Free energy of a sixteen-vertex model on the square lattice

Each edge of the infinite square lattice is empty (0) or carries a bond (1). A vertex has Boltzmann weight 3 with no bond or three bonds; 1 with two bonds in line or two bonds at a right angle; and is otherwise forbidden. Bound κ = lim Z^(1/N), where Z sums these weights on a rectangle of N vertices, with the outgoing edges free. The free energy per vertex is −kT ln κ.

Bounds are rounded outwards (lower ones down, upper ones up), and the gaps between them come from the printed numbers.

Let λₙ and μₙ be the growth factors of Z per row on an open strip and on a cylinder, with rows of n vertices. Building Z column by column instead uses a matrix S that is symmetric, because the weights are mirror symmetric. Rayleigh's principle for S, with half of a strip as trial vector, gives κ^(n−m) ≥ λₙ/λₘ for even m < n, and tr Sⁿ gives κⁿ ≤ μₙ for even n (Calkin–Wilf).

Each growth factor is the top eigenvalue of a transfer matrix T, in which a row stands for the n edges that lead to the next. Rows equivalent under spatial symmetry form one class. Entry (i, j) sums the weights of all rows of class j that can follow one of class i. Rows that are forbidden, or that nothing can follow, are left out.

With no vertices a row is one free edge, so λ₀ = 2.
Strip of 1, on 0, 1: T = [4 5; 5 7], so λ₁ = (11 + √109)/2 ≈ 10.720.
Strip of 2, on 00, 01, 11: T = [10 14 17; 7 32 16; 17 32 25] has the characteristic factor x³ − 67x² + 471x + 1202, so λ₂ ≈ 58.615.
Cylinder of 2, joined both ways round, on 00, 01, 11: T = [10 6 11; 3 14 6; 11 12 19] has the characteristic factor x³ − 43x² + 385x − 696, so μ₂ ≈ 31.468.
Strip of 3, on 000, 001, 010, 011, 101, 111: T = [28 26 9 50 19 56; 13 58 25 78 24 55; 9 50 27 84 56 25; 25 78 42 76 55 61; 19 48 56 110 57 51; 56 110 25 122 51 88] maps (26, 34, 33, 44, 45, 59) to (8268, 10892, 10516, 14106, 14388, 18876), so 8268/26 ≤ λ₃ ≤ 14106/44. Numerically, λ₃ ≈ 319.97.
Cylinder of 3, on 000, 001, 011, 111: T = [28 9 39 36; 3 35 60 19; 13 60 77 33; 36 57 99 28] maps (11, 11, 17, 20) to (1790, 1818, 2772, 3266), so 1790/11 ≤ μ₃ ≤ 1818/11. Numerically, μ₃ ≈ 163.55.
Strip of 4, on 0000, 0001, 0010, 0011, 0101, 0110, 0111, 1001, 1011, 1111: T = [82 62 30 98 54 37 164 25 128 185; 31 136 76 104 94 82 266 48 148 181; 15 76 100 202 136 60 172 64 236 91; 49 104 202 314 132 31 176 61 268 208; 27 94 136 132 284 141 226 87 346 78; 37 164 120 62 282 117 210 185 182 178; 82 266 172 176 226 105 364 181 286 205; 25 96 128 122 174 185 362 153 150 178; 64 148 236 268 346 91 286 75 370 195; 185 362 182 416 156 178 410 178 390 313] maps (15, 20, 19, 25, 25, 25, 33, 26, 33, 44) to (26191, 34503, 32727, 43968, 43364, 43218, 57669, 45458, 58207, 77023), so 32727/19 ≤ λ₄ ≤ 58207/33. Numerically, λ₄ ≈ 1746.9.
Cylinder of 4, on 0000, 0001, 0011, 0101, 0111, 1111: T = [82 12 76 30 168 119; 3 80 144 60 216 63; 19 144 256 78 204 118; 15 120 156 182 324 18; 42 216 204 162 320 87; 119 252 472 36 348 199] maps (19, 21, 30, 28, 36, 51) to (17047, 18726, 26611, 25163, 31947, 45398), so 26611/30 ≤ μ₄ ≤ 25163/28. Numerically, μ₄ ≈ 889.72.

Each eigenvalue lies between a Rayleigh quotient and the largest ratio (Tv)ᵢ/vᵢ of a positive vector (Collatz–Wielandt), and what follows uses those enclosures unrounded, or the exact values. The table takes the best m, and gives the least gap so far in ln κ over the estimated entropy, Δ ≈ 0.880 per vertex.
n | m | κ ≥ | κ ≤ | gap/Δ | time
1 | 0 | 5.3600 | – | – | <0.01 s
2 | 0 | 5.4136 | 5.6097 | 4.0% | <0.01 s
3 | 2 | 5.4588 | – | 3.1% | <0.01 s
4 | 2 | 5.4592 | 5.4616 | 0.050% | <0.01 s
5 | 4 | 5.4596 | – | 0.042% | <0.01 s
6 | 4 | 5.459662 | 5.459706 | 0.00092% | <0.01 s
7 | 6 | 5.459667 | – | 0.00081% | <0.01 s
8 | 6 | 5.4596672 | 5.4596684 | 2.5×10⁻⁵% | <0.01 s
9 | 8 | 5.45966736 | – | 2.2×10⁻⁵% | <0.01 s
10 | 8 | 5.459667372 | 5.459667403 | 6.5×10⁻⁷% | <0.01 s

Parity matters here: λ₂/λ₁ = 5.4677 exceeds κ.

Altogether 1.6973878670 ≤ ln κ ≤ 1.6973878727. With all weights raised to the powers 1 ∓ 0.0002, μ₁₀ gives κ ≤ 5.458775479 and κ ≤ 5.460559527. As ln κ is convex in that power, chords to κ ≥ 5.459667372 bound its slope, the mean log weight per vertex: 0.81686 ≤ ⟨ln w⟩ ≤ 0.81698. So the entropy has 0.88040 ≤ ln κ − ⟨ln w⟩ ≤ 0.88053.